Frustrating spins 1/2 on a 10-site fragment of the face-centred cubic lattice

All 10 sites have spin s = 1/2. H = Σ J Sᵢ·Sⱼ over 21 bonds:
J = 1 on 1–3, 2–6, 3–5, 3–7, 4–8, 5–6, 5–8, 6–10, 8–9
J = x on 1–2, 1–4, 1–5, 2–4, 2–5, 4–5, 5–7, 5–9, 5–10, 7–9, 7–10, 9–10
As x rises from 0, bound the first point x* at which the ground state's total spin changes.

Bounds are rounded outwards (lower ones down, upper ones up), and the intercepts and slopes of the states' lines are rounded up. Percentages come from the printed bounds.

Write H = A + xB. For x ≤ 0, Lieb–Mattis applies to the sublattices {1,2,4,5,7,9,10} and {3,6,8}, of spins 7×1/2 = 7/2 and 3×1/2 = 3/2, so S = 2. Let E be the lowest energy with S = 2, and F that of the other 5 sectors. Certified diagonalization (<0.1 s) gives, at x = 0:
S | multiplets | energy ≥ | slope ⟨B⟩ ≤
0 | 42 | −3.118 | −1.188
1 | 90 | −3.469 | 0.321
2 | 75 | −3.635 | 2.337
3 | 35 | −1.991 | 2.605
4 | 9 | −0.251 | 2.167
5 | 1 | 2.249 | 3.001

Split B into solvable pieces, with S(…) summing spins:
  0.5 S(1,2,4,5)² ≥ 0; likewise S(5,7,9,10)²
Subtract the squares' s(s+1) terms, 4×0.75 = 3. So B ≥ −3. By Weyl, F ≥ −3.469 − 3x while E's state at x = 0 gives E ≤ −3.634 + 2.337x, so x* ≥ 0.165/5.337 ≥ 0.0309.

E and F are concave, so they lie above their chords and below their states' lines ⟨A⟩ + x⟨B⟩. The spin holds while one of E's lines is under F's chords, and has changed once one of F's lines is under E's chords. A coarse scan first finds the spin changed at x = 0.5, so start there.
x = 0.5: E ≥ −2.689 with line −3.27 + 1.164x, and F ≥ −3.828 (S = 0) with line −3.022 − 1.608x.
  −3.634 + 2.337x minus F's chord is −0.165 at 0 and 1.3625 at 0.5, so x* ≥ 0.5×0.165/1.5275 ≥ 0.054.
  S = 1's line from x = 0, −3.468 + 0.321x, minus E's chord is 0.167 at 0 and −0.6185 at 0.5, so x* ≤ 0.5×0.167/0.7855 ≤ 0.107.
x = 0.08: E ≥ −3.452 with line −3.631 + 2.241x, and F ≥ −3.447 (S = 1) with line −3.465 + 0.243x.
  [0, 0.08] is safe: at worst, at 0.08, −3.451 < −3.447.
  −3.631 + 2.241x minus F's chord is −0.00472 at 0.08 and 1.3175 at 0.5, so x* ≥ 0.08 + 0.42×0.00472/1.32222 ≥ 0.0814.
  −3.465 + 0.243x minus E's chord is 0.00644 at 0.08 and −0.6545 at 0.5, so x* ≤ 0.08 + 0.42×0.00644/0.66094 ≤ 0.0841.
x = 0.085: E ≥ −3.4406 with line −3.6304 + 2.2342x, and F ≥ −3.4452 (S = 1) with line −3.4653 + 0.2373x.
  −3.631 + 2.241x minus F's chord is −0.00472 at 0.08 and 0.004685 at 0.085, so x* ≥ 0.08 + 0.005×0.00472/0.009405 ≥ 0.08250.
  −3.4653 + 0.2373x minus E's chord is 0.005684 at 0.08 and −0.0045295 at 0.085, so x* ≤ 0.08 + 0.005×0.005684/0.0102135 ≤ 0.08279.
x = 0.0826: E ≥ −3.446 with line −3.6307 + 2.2374x, and F ≥ −3.4458 (S = 1) with line −3.4655 + 0.2398x.
  [0.08, 0.0826] is safe: at worst, at 0.0826, −3.44589 < −3.44580.
  −3.631 + 2.241x minus F's chord is −0.0000934 at 0.0826 and 0.004685 at 0.085, so x* ≥ 0.0826 + 0.0024×0.0000934/0.0047784 ≥ 0.08264.
  −3.4653 + 0.2373x minus E's chord is 0.00030098 at 0.0826 and −0.0045295 at 0.085, so x* ≤ 0.0826 + 0.0024×0.00030098/0.00483048 ≤ 0.08275.

So 0.08264 ≤ x* ≤ 0.08275. The width is 0.13% of the lower end, and Weyl's bound reached 37% of that end. To first order in x, S = 1 would cross at (−3.469 + 3.635)/(2.337 − 0.321) ≈ 0.0823. Classical spins start to cant near 0.0833. Further diagonalization finds a ground state with S = 1 at x = 0.083; S = 0 at x = 0.5, 1, 1.5, 2, 3, 5 and 10.